Free energy of the Ising antiferromagnet in a field on the bilayer trellis lattice with two types of bond

The infinite bilayer trellis lattice has sites A, B, C and D in each cell (x,y). With a bare letter meaning cell 0, the bonds of type 1 are the translates of A–A(1,0), A–B, A–C, A–C(−1,0), B–B(1,0), B–D, B–D(−1,0), C–C(1,0), C–D and D–D(1,0); those of type 2 are the translates of A–C(0,−1) and B–D(0,−1). Each site has a spin + or −, and δᵢⱼ is 1 for equal spins and 0 otherwise, while uᵢ is 1 for + and 0 for −. The Boltzmann weight has a factor (5/6)^δᵢⱼ for each bond of type 1, (1/6)^δᵢⱼ for each bond of type 2 and 4^uᵢ for each site. Up to a shift of the energy's zero, that is H = −ΣJσᵢσⱼ − hΣσᵢ with βJ₁ = −0.091, βJ₂ = −0.896 and βh = 0.693. Z sums these weights on a box of N sites with free boundaries. Bound p = lim (ln Z)/N, which is −βf per site.

Bounds are rounded outwards (lower ones down, upper ones up). Gaps and percentages come from the printed numbers.

Label sublattices by x mod 2, and give the states +, − independent probabilities (3/7, 4/7) on A₀, B₁, C₁ and D₀; (5/6, 1/6) on A₁, B₀, C₀ and D₁. By Gibbs–Bogoliubov, p is at least any state's entropy plus its mean log weight, here 0.56673 + 1.21287 ln(5/6) + (19/84) ln(1/6) + (53/84) ln 4, so p ≥ 0.8150.

Order the sites by y, then x, then letter, and write the weight as a product of one factor W per site, which depends on that site and on a few earlier ones, its shield. Summing over the last site turns its W into a number R(shield), and so on backwards, so each site multiplies Z by between min R and max R. Moving a positive factor from some sites in one W to their translates in another leaves p unchanged, and can make R more even. Each site is numbered 0, and its shield 1, 2, … is the first k of its list, but always includes those before the semicolon, with which it interacts.
A: C(−1,0), A(−1,0), C(0,−1); C(1,−1), D(0,−1), D(−1,0), B(−1,0), D(1,−1), C(2,−1), D(2,−1)
B: A, D(−1,0), B(−1,0), D(0,−1); D(1,−1), D(2,−1), C(1,−1), C(−1,0), C(2,−1), D(3,−1)
C: A, C(−1,0); C(1,−1), D(−1,0), B, C(2,−1), D(1,−1), D(2,−1), C(−2,0), C(3,−1)
D: C, B, D(−1,0); D(1,−1), D(2,−1), C(1,−1), C(−1,0), D(−2,0), C(2,−1), D(3,−1)

With nothing moved, only the sites that interact with site 0 matter.
A: W = (5/6)^(δ₀₁ + δ₀₂) · (1/6)^δ₀₃ · 4^u₀, so R(+++) = 25/54 + 1 = 79/54, R(++−) = 25/9 + 1/6 = 53/18, R(+−+) = R(−++) = 5/9 + 5/6 = 25/18, R(+−−) = R(−+−) = 10/3 + 5/36 = 125/36, R(−−+) = 2/3 + 25/36 = 49/36, R(−−−) = 4 + 25/216 = 889/216.
B: W = (5/6)^(δ₀₁ + δ₀₂ + δ₀₃) · (1/6)^δ₀₄ · 4^u₀, so R(++++) = 1.386, R(+++−) = 2.481, R(++−+) = R(+−++) = R(−+++) = 1.296, R(++−−) = R(+−+−) = R(−++−) = 2.917, R(+−−+) = R(−+−+) = R(−−++) = 1.250, R(+−−−) = R(−+−−) = R(−−+−) = 3.449, R(−−−+) = 0.6667 + 0.5787 ≈ 1.245, R(−−−−) = 4.000 + 0.096 = 4.096.
C: W = (5/6)^(δ₀₁ + δ₀₂) · 4^u₀, so R(++) = 25/9 + 1 = 34/9, R(+−) = R(−+) = 10/3 + 5/6 = 25/6, R(−−) = 4 + 25/36 = 169/36.
D: W = (5/6)^(δ₀₁ + δ₀₂ + δ₀₃) · 4^u₀, so R(+++) = 125/54 + 1 = 179/54, R(++−) = R(+−+) = R(−++) = 25/9 + 5/6 = 65/18, R(+−−) = R(−+−) = R(−−+) = 10/3 + 25/36 = 145/36, R(−−−) = 4 + 125/216 = 989/216.
Hence, rounding outwards, 49/36 × 1.245 × 34/9 × 179/54 ≤ e^(4p) ≤ 889/216 × 4.097 × 169/36 × 989/216, and 0.763 ≤ p ≤ 1.474.

At k = 2, move factors from 1 of A to 0 of C; 3 of A to 0 of C; 1 of B to 0 of A; 2 of B to 0 of D; 4 of B to 0 of D; 1 of C to 0 of A and 2 of C to 0 of C.
A: W = (5/6)^(δ₀₁ + δ₀₂) · (1/6)^δ₀₃ · 4^u₀ · (8/7)^u₁ · (7/3)^u₃ · (22/23)^u₀ · (24/25)^u₀, so R(+++) = 1.1337 + 2.6667 ≈ 3.800, R(++−) = 3.106, R(+−+) = 3.583, R(+−−) = 3.657, R(−++) = 3.135, R(−+−) = 3.200, R(−−+) = 1.4284 + 1.6204 ≈ 3.049, R(−−−) = 3.789.
B: W = (5/6)^(δ₀₁ + δ₀₂ + δ₀₃) · (1/6)^δ₀₄ · 4^u₀ · (23/22)^u₁ · (7/6)^u₂ · (5/2)^u₄, so R(++++) = 1.1764 + 3.0492 ≈ 4.226, R(+++−) = 2.8234 + 0.2033 ≈ 3.027, R(++−+) = 3.953, R(++−−) = 3.557, R(+−++) = 3.388, R(+−+−) = 3.049, R(+−−+) = 3.267, R(+−−−) = 3.606, R(−+++) = 3.781, R(−++−) = 3.403, R(−+−+) = 3.646, R(−+−−) = 4.024, R(−−++) = 3.125, R(−−+−) = 3.449, R(−−−+) = 3.113, R(−−−−) = 4.096.
C: W = (5/6)^(δ₀₁ + δ₀₂) · 4^u₀ · (7/8)^u₀ · (3/7)^u₀ · (25/24)^(−u₀ + u₁ + u₂), so R(++) = 2×625/576 = 625/288, R(+−) = R(−+) = 5/4 + 125/144 = 305/144, R(−−) = 36/25 + 25/36 = 1921/900.
D: W = (5/6)^(δ₀₁ + δ₀₂ + δ₀₃) · 4^u₀ · (6/7)^u₀ · (2/5)^u₀, so R(+++) = 0.794 + 1 = 1.794, R(++−) = R(+−+) = R(−++) = 0.9524 + 0.8333 ≈ 1.786, R(+−−) = R(−+−) = R(−−+) = 1.143 + 0.694 = 1.837, R(−−−) = 1.371 + 0.579 = 1.950.
Hence, rounding outwards, 3.048 × 3.026 × 305/144 × 1.785 ≤ e^(4p) ≤ 3.801 × 4.226 × 625/288 × 1.951, and 0.887 ≤ p ≤ 1.055.

Next, arbitrary moved factors are optimized for each side separately, the lower one by a local search. The upper bound is then the Markov entropy decomposition, which replaces the entropy per site by that of a site given its shield. Gaps are relative to Δ = p − 0.7105, the gain over uniformly random states, which is 0.254 at the midpoint of the best bounds.
k | shield states | p ≥ | p ≤ | gap/Δ | time
2 | 36 | 0.922 | 1.001 | 31% | 0.1 s
3 | 40 | 0.928 | 1.001 | 29% | 0.1 s
4 | 64 | 0.941 | 0.991 | 20% | 0.1 s
5 | 128 | 0.9596 | 0.9690 | 3.7% | 0.2 s
6 | 256 | 0.9602 | 0.9682 | 3.1% | 0.3 s
7 | 512 | 0.9621 | 0.9662 | 1.6% | 0.6 s
8 | 1,024 | 0.9631 | 0.9650 | 0.75% | 2 s
9 | 2,048 | 0.9636 | 0.9647 | 0.43% | 4 s
10 | 4,096 | 0.96385 | 0.96432 | 0.19% | 24 s

The Bethe approximation, 0.9627, lies 0.45% of Δ below the best lower bound. At k = 7, the upper bound is 1.474 with nothing moved, 1.0371 with one-site factors, 0.9681 with pairs and 0.9662 with triples, as with all factors.

The local distribution that attains the k = 10 upper bound has, uncertified, ⟨δᵢⱼ⟩ = 0.470 on type 1, ⟨δᵢⱼ⟩ = 0.227 on type 2 and ⟨uᵢ⟩ = 0.595, against 0.485, 0.452 and 0.631 in the product state. With the weight 4^(uᵢ) changed to w^(uᵢ), the bounds on p are these.
w | product state ≥ | k = 7 ≥ | k = 7 ≤
5/3 | 0.301 | 0.4698 | 0.4741
5/2 | 0.529 | 0.6909 | 0.6952
3 | 0.637 | 0.7941 | 0.7984
4 | 0.815 | 0.9621 | 0.9662
5 | 0.959 | 1.0970 | 1.1009
6 | 1.081 | 1.2105 | 1.2141
10 | 1.445 | 1.5449 | 1.5475